Stability against breakup of t μ⁺ K⁻ μ⁻

Four point charges move in continuous three-dimensional space, with H = Σ pᵢ²/2mᵢ + Σᵢ<ⱼ qᵢqⱼ/rᵢⱼ and ħ = 1. Particles 1 to 4 are t, K⁻, μ⁺, μ⁻, with charges +1, −1, +1, −1 and masses 26.58, 4.672, 1, 1 in muon masses, so that energies are in muonic hartree. Only Coulomb forces act, and nothing decays. E is the bottom of the spectrum, at zero total momentum. Labels such as 12 name groups of particles. Is there a bound state, and by how much?

All bounds are rounded outwards (lower ones down, upper ones up). Percentages come from the printed numbers and, except the first trial function's, are rounded down.

By the HVZ theorem the continuum starts at the lowest breakup into two fragments. A trial energy proves binding only against lower bounds on those. A fragment with no attraction counts as 0, and a pair with attraction −g/r and ν = 1/mᵢ + 1/mⱼ has −g²/(2ν). Triples are bounded below by a verified local energy (Barta) or by their pairs. Upper bounds come from Gaussians or from their own breakups. Rounded outwards:
12 (t K⁻): g = 1, ν = 1/26.58 + 1/4.672, energy [−1.986782, −1.986781]
14 (t μ⁻): g = 1, ν = 1/26.58 + 1, energy [−0.481871, −0.481870]
23 (K⁻ μ⁺): g = 1, ν = 1/4.672 + 1, energy [−0.411848, −0.411847]
34 (μ⁺ μ⁻): g = 1, ν = 2, energy −0.25
123 (t K⁻ μ⁺): [−1.989580, −1.986781], not shown to be below its pair 12
124 (t K⁻ μ⁻): [−1.989980, −1.986781], not shown to be below its pair 12
134 (t μ⁺ μ⁻): [−0.482615, −0.481870], not shown to be below its pair 14
234 (K⁻ μ⁺ μ⁻): [−0.412580, −0.411847], not shown to be below its pair 23

The breakups are:
fragments | their charges | energy
12 + 34 | 0, 0 | [−2.236782, −2.236781]
124 + 3 | −1, +1 | [−1.989980, −1.986781]
123 + 4 | +1, −1 | [−1.989580, −1.986781]
14 + 23 | 0, 0 | [−0.893719, −0.893717]
134 + 2 | +1, −1 | [−0.482615, −0.481870]
234 + 1 | −1, +1 | [−0.412580, −0.411847]
13 + 24 | +2, −2 | 0
The lowest is 12 + 34.

A first trial function is exp(−Σ aᵢⱼrᵢⱼ²), with a₁₂ = 4.5, a₁₄ = 0.0018, a₂₃ = 0.0013, a₃₄ = 0.070 and the rest zero. Its kinetic energy is (3/2)Σaν ≈ (3/2)(4.5 × 0.2517 + 0.0018 × 1.038 + 0.0013 × 1.214 + 0.070 × 2) ≈ 1.914. Each ⟨1/r⟩ is √(8/(πΩ)), where Ω is the pair's resistance in a network of conductances aᵢⱼ: Ω₁₂ = 0.2222, Ω₁₃ = 327.4, Ω₁₄ = 325.1, Ω₂₃ = 327.4, Ω₂₄ = 325.1, Ω₃₄ = 14.13. The potential energy is −3.385 + 0.08819 − 0.08850 − 0.08819 + 0.08850 − 0.4245 ≈ −3.810. The total, about −1.896, is 15% short of −2.236782.

Sums of such Gaussians, with every aᵢⱼ locally optimized as a random search adds terms, under a growing cap on their widths, give in ball arithmetic the upper bounds U. Margins are relative, and rounded down.
Gaussians | U | margin below −2.236782 | seconds
1 | −1.8960 | −15.3% | 0.07
3 | −2.1850 | −2.32% | 0.2
8 | −2.2308 | −0.268% | 0.6
20 | −2.236175 | −0.0272% | 1.5
60 | −2.236665 | −0.00524% | 3.0
200 | −2.236734 | −0.00215% | 11

The best U stays 4.7×10⁻⁵ above the fragments' upper bound, with ⟨r₂₄⟩ = 120 in the last trial state. So no binding is found, though these bounds don't exclude it. A separate splitting of H into triples gives E ≥ −2.2487, so the binding energy is at most 0.0120.